Six impenetrable particles of unequal masses

Point particles of masses 1, 1, 3, 3, 6 and 3 keep that order in a hard box of length 1. H = −Σ(1/mᵢ)∂ᵢ², and ψ vanishes at every contact, so this is a billiard in a 6-simplex. Bound its ground energy E, in units of π².

Bounds are rounded outwards (lower ones down, upper ones up). Percentages come from the printed bounds.

Equal masses m are free fermions with E = 91/m, and adding mass lowers E, so 91/6 ≤ E ≤ 91.

Let s₀, …, s₆ be the gaps. Their product φ is positive, and its local energy Hφ/φ, whose minimum is a lower bound (Barta), is 2/(s₀s₁) + 2/(s₁s₂) + 2/(3s₂s₃) + 2/(3s₃s₄) + 1/(3s₄s₅) + 2/(3s₅s₆). Apply AM–GM with the weights (8, 6, 4, 5, 2, 6)/31. The resulting monomial is least at s = (8, 14, 10, 9, 7, 8, 6)/62, so π²E ≥ 8×31³/(6¹²·7⁷·8²⁴·9⁹·10¹⁰·12⁶·14¹⁴·15⁵·18⁶)^(1/31), or E ≥ 27.09.

Dropping the kinetic energy of every (k + 1)-th particle turns it into a wall that may stand anywhere. A block between walls costs e/length², and by Hölder the blocks together cost at least (Σ∛e)³. Unequal blocks are triangles and tetrahedra, certified by finite elements. Their e and all cube roots are rounded down.

k | frozen particles | blocks' masses and e | cost
1 | 1, 3, 5 | (1) 1; (3) 1/3; (3) 1/3 | (1 + 0.693 + 0.693)³ ≥ 13.58
1 | 2, 4, 6 | (1) 1; (3) 1/3; (6) 1/6 | (1 + 0.693 + 0.550)³ ≥ 11.28
2 | 1, 4 | (1, 3) 3.111; (6, 3) 1.214 | (1.459 + 1.066)³ ≥ 16.09
2 | 2, 5 | (1) 1; (3, 3) 5/3; (3) 1/3 | (1 + 1.185 + 0.693)³ ≥ 23.83
2 | 3, 6 | (1, 1) 5; (3, 6) 1.214 | (1.709 + 1.066)³ ≥ 21.36
3 | 1, 5 | (1, 3, 3) 7.330; (3) 1/3 | (1.942 + 0.693)³ ≥ 18.29
3 | 2, 6 | (1) 1; (3, 3, 6) 3.752 | (1 + 1.553)³ ≥ 16.63
3 | 3 | (1, 1) 5; (3, 6, 3) 3.907 | (1.709 + 1.575)³ ≥ 35.41
3 | 4 | (1, 1, 3) 10.12; (6, 3) 1.214 | (2.163 + 1.066)³ ≥ 33.66

Each particle moves in k of its k + 1 rows, so E ≥ 13.58 + 11.28 ≥ 24.86, E ≥ (16.09 + 23.83 + 21.36)/2 ≥ 30.64 and E ≥ (18.29 + 16.63 + 35.41 + 33.66)/3 ≥ 34.66. From above, try Πsᵃ, with a power a for each gap.

gap | adjacent Σ1/m | a | Σ(1/m)/(2a − 1) | mean s
s₀ | 1 | 3/2 | 1/2 | 4/27 = 0.148
s₁ | 1 + 1 = 2 | 2 | 2/3 | 5/27 = 0.185
s₂ | 1 + 1/3 = 4/3 | 7/4 | 8/15 | 4.5/27 = 0.167
s₃ | 1/3 + 1/3 = 2/3 | 5/4 | 4/9 | 3.5/27 = 0.130
s₄ | 1/3 + 1/6 = 1/2 | 5/4 | 1/3 | 3.5/27 = 0.130
s₅ | 1/6 + 1/3 = 1/2 | 5/4 | 1/3 | 3.5/27 = 0.130
s₆ | 1/3 | 1 | 1/3 | 3/27 = 0.111

With Σ(2a + 1) = 27 and the fourth column's sum, Dirichlet's integral gives π²E ≤ 26×25×(283/90)/4. A polynomial factor improves on it:

degree | terms | E ≤ | excess over 35.41 | time
0 | 1 | 51.78 | 46% | 5 ms
1 | 7 | 51.35 | 45% | 6 ms
2 | 28 | 47.19 | 33% | 7 ms
3 | 84 | 46.02 | 30% | 10 ms

So 35.41 ≤ E ≤ 46.02, where the lower bound is the cost of freezing particle 3, since each row is a bound by itself. The last trial state has the mean gaps (0.153, 0.195, 0.171, 0.134, 0.122, 0.120, 0.105).